A ladder of bounds on the lowest ¹Σ⁺, ³Σ⁺ and ³Π levels of BHe₂⁷⁺ (line, R = 1.5 bohr)

Two electrons move in the continuum around fixed nuclei: B, He(1) and He(2) lie on a line in that order, with spacing R, where R = 1.5. In atomic units Ĥ = h₁ + h₂ + 1/r₁₂, with h = −∇²/2 − 5/r_B − 2/r_He(1) − 2/r_He(2). Energies omit the nuclear repulsion, 4/1.5 + 10/1.5 + 10/3 ≈ 12.667. The point group is C∞v, of whose rotations about the z axis only multiples of 45° are used to sort the states. In each of the sectors ¹Σ⁺ (totally symmetric), ³Σ⁺ and ³Π (transforming like x), the levels are E₀ ≤ E₁ ≤ …, with each multiplet counted once. Enclose E₀.

Bounds are rounded outwards (lower ones and ρ down, upper ones up). Percentage gaps come from the printed numbers.

The simplest bound unites the centres. With the hydrogen-like g_A = −∇²/2 − 9/r_A, h = (5/9)g_B + (2/9)g_He(1) + (2/9)g_He(2), so dropping the repulsion and filling each g's shells gives at least −81 for singlets (1s²) and −50.625 for triplets (1s 2s). The states of h below −1.7 are counted by the eigenvalues above 1 of its Birman–Schwinger kernel. Expanding that in 1950 Sturmians, with a bound on the rest, shows that eigenvalue number 34 is at most 0.989, so there are only 33: 11×σ + 7×π + 3×δ + φ. Gaussian orbitals |i⟩ approximate those, and 5×σ + 2×π more allow for correlation. Bounds on their residuals prove h ≥ Σ eᵢ|i⟩⟨i| − 1.7(1 − P), where P projects on all 42. These are the main ones used below, with their radius about the centre of charge, their mean inverse distance from each kind of centre (which shows where they sit) and their e:

orbital | √⟨r²⟩ | ⟨1/r_B⟩ | ⟨1/r_He(1)⟩ | ⟨1/r_He(2)⟩ | e
1σ | 1.05 | 5.01 | 0.67 | 0.33 | −14.541
2σ | 0.852 | 0.86 | 1.98 | 0.61 | −6.755
3σ | 1.71 | 0.67 | 0.85 | 1.55 | −5.187
1π | 1.32 | 1.25 | 0.68 | 0.35 | −5.072
4σ | 1.8 | 1.31 | 0.50 | 0.29 | −4.642
5σ | 1.6 | 0.90 | 1.22 | 1.11 | −4.375
2π | 1.6 | 0.66 | 0.83 | 0.55 | −3.695
3π | 2.4 | 0.55 | 0.53 | 0.46 | −2.762
4π | 2.3 | 0.57 | 0.49 | 0.48 | −2.663

¹Σ⁺ has 16·17/2 (σ⊗σ) + 9·10/2 (π⊗π) + 3·4/2 (δ⊗δ) + 1·2/2 (φ⊗φ) = 188 configurations. ³Σ⁺ has 16·15/2 (σ⊗σ) + 9·8/2 (π⊗π) + 3·2/2 (δ⊗δ) = 159 configurations. ³Π has 16·9 (σ⊗π) + 9·3 (π⊗δ) + 3·1 (δ⊗φ) = 174 configurations. Without repulsion a configuration has its bare energy, the sum of its e. A state with an electron outside P is only known to lie above −14.541 − 1.7 = −16.241, a ceiling on every bound from these orbitals. Bazley's projection restores part of the repulsion: by Cauchy–Schwarz, 1/r₁₂ is at least the operator that is (Q r₁₂ Q)⁻¹ on a set Q of configurations and 0 elsewhere, so that replacement lowers every level.

Alone in Q, a configuration is lifted by 1/⟨r₁₂⟩, which is less than its true ⟨1/r₁₂⟩, while the others stay at their bare energies. The lowest few are:

sector | configuration | bare | ⟨r₁₂⟩ | bare + 1/⟨r₁₂⟩ | ⟨1/r₁₂⟩
¹Σ⁺ | (1σ)² | −14.541 − 14.541 = −29.082 | 0.4370 | −26.79 | 3.13
¹Σ⁺ | 1σ 2σ | −14.541 − 6.755 = −21.296 | 1.444 | −20.60 | 0.859
¹Σ⁺ | 1σ 3σ | −14.541 − 5.187 = −19.728 | 2.310 | −19.30 | 0.664
¹Σ⁺ | 1σ 4σ | −14.541 − 4.642 = −19.183 | 1.115 | −18.29 | 1.26
³Σ⁺ | 1σ 2σ | −14.541 − 6.755 = −21.296 | 1.460 | −20.61 | 0.791
³Σ⁺ | 1σ 3σ | −14.541 − 5.187 = −19.728 | 2.325 | −19.30 | 0.591
³Σ⁺ | 1σ 4σ | −14.541 − 4.642 = −19.183 | 1.146 | −18.31 | 1.04
³Σ⁺ | 1σ 5σ | −14.541 − 4.375 = −18.916 | 1.881 | −18.38 | 0.786
³Π | 1σ 1π | −14.541 − 5.072 = −19.613 | 1.073 | −18.68 | 1.13
³Π | 1σ 2π | −14.541 − 3.695 = −18.236 | 1.942 | −17.72 | 0.635
³Π | 1σ 3π | −14.541 − 2.762 = −17.303 | 2.311 | −16.87 | 0.550
³Π | 1σ 4π | −14.541 − 2.663 = −17.204 | 2.425 | −16.79 | 0.537

With Q made of all configurations of the lowest orbitals (39 s in all), each sector's first two levels are bounded as follows:

orbitals | size of Q in ¹Σ⁺ | E₀ ≥ | E₁ ≥ | size of Q in ³Σ⁺ | E₀ ≥ | E₁ ≥ | size of Q in ³Π | E₀ ≥ | E₁ ≥
1 | 1 | −26.794 | −21.296 | 0 | −21.296 | −19.728 | 0 | −19.613 | −18.236
2 | 3 | −26.783 | −20.597 | 1 | −20.611 | −19.728 | 0 | −19.613 | −18.236
3 | 6 | −26.774 | −20.570 | 3 | −20.589 | −19.265 | 0 | −19.613 | −18.236
5 | 7 | −26.769 | −20.569 | 3 | −20.589 | −19.265 | 3 | −18.681 | −18.236
7 | 16 | −26.711 | −20.554 | 10 | −20.575 | −19.233 | 5 | −18.676 | −18.236
12 | 25 | −26.702 | −20.546 | 16 | −20.569 | −19.229 | 14 | −18.660 | −17.687
18 | 47 | −26.688 | −20.544 | 34 | −20.567 | −19.227 | 36 | −18.636 | −17.666
33 | 101 | −26.678 | −20.540 | 79 | −20.564 | −19.225 | 101 | −18.629 | −17.656
37 | 134 | −26.571 | −20.533 | 109 | −20.557 | −19.222 | 131 | −18.593 | −17.643
42 | 188 | −26.400 | −20.518 | 159 | −20.550 | −19.215 | 174 | −18.585 | −17.634

For a normalized ψ of K symmetrized correlated Gaussians, λ = ⟨Ĥ⟩ is an upper bound and r = (Ĥ − λ)ψ is the residual. If λ < ρ ≤ E₁, then (Ĥ − E₀)(Ĥ − ρ) ≥ 0, which gives Temple's E₀ ≥ λ − ‖r‖²/(ρ − λ). Even with half its kinetic energy, h is certified to stay above −32. So with T the electrons' kinetic energy and any s > 0, Ĥ + c ≥ (T + s)/2 for c = 64 + s/2. Dividing the product by Ĥ + c discounts the residual's short wavelengths, and gives the weighted bound E₀ ≥ λ − μ(ρ + c)/(ρ − λ) for a certified μ ≥ 2⟨r|(T + s)⁻¹|r⟩. Both norms are rounded up far enough to cover the rounding of λ.

¹Σ⁺ has ρ = −20.518, s = 20 and c = 74:

K | λ | ‖r‖² | μ | Temple's bound | weighted bound | seconds
2 | −25.515 | 299 | 1.10 | −85.4 | −37.289 | 0.1
4 | −25.924 | 187 | 0.262 | −60.6 | −28.516 | 0.2
8 | −26.030 | 98.0 | 0.0341 | −43.9 | −26.361 | 0.4
16 | −26.0432 | 42.8 | 0.00383 | −33.79 | −26.0803 | 0.8
32 | −26.04482 | 13.1 | 0.000334 | −28.42 | −26.04806 | 1.8
64 | −26.044969 | 4.66 | 2.11×10⁻⁵ | −26.889 | −26.045174 | 4.2
128 | −26.0449766 | 3.09 | 1.60×10⁻⁶ | −26.605 | −26.0449921 | 11

In the last row ρ − λ = 5.5269766, so the weighted bound subtracts 1.60×10⁻⁶·53.482/5.5269766 ≤ 0.0000155.

³Σ⁺ has ρ = −19.215, s = 20 and c = 74:

K | λ | ‖r‖² | μ | Temple's bound | weighted bound | seconds
4 | −20.282 | 133 | 0.284 | −145.0 | −34.864 | 0.09
8 | −20.419 | 86.1 | 0.0942 | −92.0 | −24.706 | 0.2
16 | −20.480 | 57.6 | 0.0469 | −66.1 | −22.512 | 0.4
32 | −20.502 | 22.6 | 0.00673 | −38.1 | −20.789 | 0.9
64 | −20.5050 | 12.8 | 0.000716 | −30.43 | −20.5355 | 2.7
128 | −20.50536 | 4.74 | 6.21×10⁻⁵ | −24.18 | −20.50800 | 9.7
256 | −20.505387 | 2.31 | 7.94×10⁻⁶ | −22.30 | −20.505725 | 39

In the last row ρ − λ = 1.290387, so the weighted bound subtracts 7.94×10⁻⁶·54.785/1.290387 ≤ 0.000338.

³Π has ρ = −17.634, s = 20 and c = 74 (its Gaussians also reach ³Φ, which Bazley's bound puts above −16.241):

K | λ | ‖r‖² | μ | Temple's bound | weighted bound | seconds
4 | −18.358 | 128 | 0.235 | −195.2 | −36.654 | 0.2
8 | −18.477 | 68.3 | 0.0613 | −99.5 | −22.576 | 0.4
16 | −18.517 | 35.1 | 0.0123 | −58.3 | −19.303 | 0.8
32 | −18.524 | 19.4 | 0.00202 | −40.4 | −18.652 | 1.9
64 | −18.5249 | 8.08 | 0.000367 | −27.60 | −18.5482 | 5.3
128 | −18.52508 | 3.56 | 8.36×10⁻⁵ | −22.53 | −18.53037 | 17
256 | −18.52511 | 3.21 | 2.17×10⁻⁵ | −22.13 | −18.52649 | 63

In the last row ρ − λ = 0.89111, so the weighted bound subtracts 2.17×10⁻⁵·56.366/0.89111 ≤ 0.00138.

Here are the lower bounds together. In brackets is each one's gap to the best upper bound, relative to the ionization energy (the ion's ground energy, from a separate trial function, less this level's upper bound: −14.505 + 26.044 = 11.539 for ¹Σ⁺, −14.505 + 20.505 = 6.000 for ³Σ⁺, −14.505 + 18.525 = 4.020 for ³Π).

method | ¹Σ⁺ | ³Σ⁺ | ³Π
united centres | −81 (476%) | −50.625 (502%) | −50.625 (799%)
bare | −29.082 (26%) | −21.296 (13%) | −19.613 (27%)
Bazley, one configuration | −26.794 (6.5%) | −20.611 (1.8%) | −18.682 (3.9%)
Bazley, 42 orbitals | −26.400 (3.1%) | −20.550 (0.74%) | −18.585 (1.5%)
Temple | −26.605 (4.9%) | −22.30 (30%) | −22.13 (90%)
weighted | −26.0449921 (0.00013%) | −20.505725 (0.0056%) | −18.52649 (0.034%)
E₀ ∈ | [−26.0449921, −26.0449766] | [−20.505725, −20.505387] | [−18.52649, −18.52511]

³Σ⁺ − ¹Σ⁺ is in [5.5392516, 5.5396051], and the first row whose bound on ³Σ⁺ proves that order is "bare". ³Π − ¹Σ⁺ is in [7.5184866, 7.5198821], and the first row whose bound on ³Π proves that order is "bare". Adding at least 12.666 for the centres puts ¹Σ⁺ above −13.379, at least 8.593 above separated ground-state B³⁺ + He²⁺ + He²⁺ (at most −(5 − 5/16)² ≤ −21.972, by a screened 1s² trial function). Adding at least 12.666 for the centres puts ³Σ⁺ above −7.840, at least 6.660 above separated ground-state B⁴⁺ + He⁺ + He²⁺ (−25/2 − 2 = −14.5). The lowest triplet is ³Σ⁺, as the same methods give ³Π ≥ −18.52649, ³Δ ≥ −16.997 and at least −16.241 in every other sector. The last trial functions have these means, which are not bounds (Σ runs over the electrons, and equivalent centres are averaged):

state | kinetic energy | r₁₂ | 1/r₁₂ | Σ1/r_B | Σ1/r_He(1) | Σ1/r_He(2)
¹Σ⁺ | 21.983 | 0.484 | 2.809 | 9.362 | 1.345 | 0.669
³Σ⁺ | 14.976 | 1.59 | 0.714 | 5.748 | 2.711 | 1.015
³Π | 14.740 | 1.27 | 0.961 | 6.007 | 1.384 | 0.712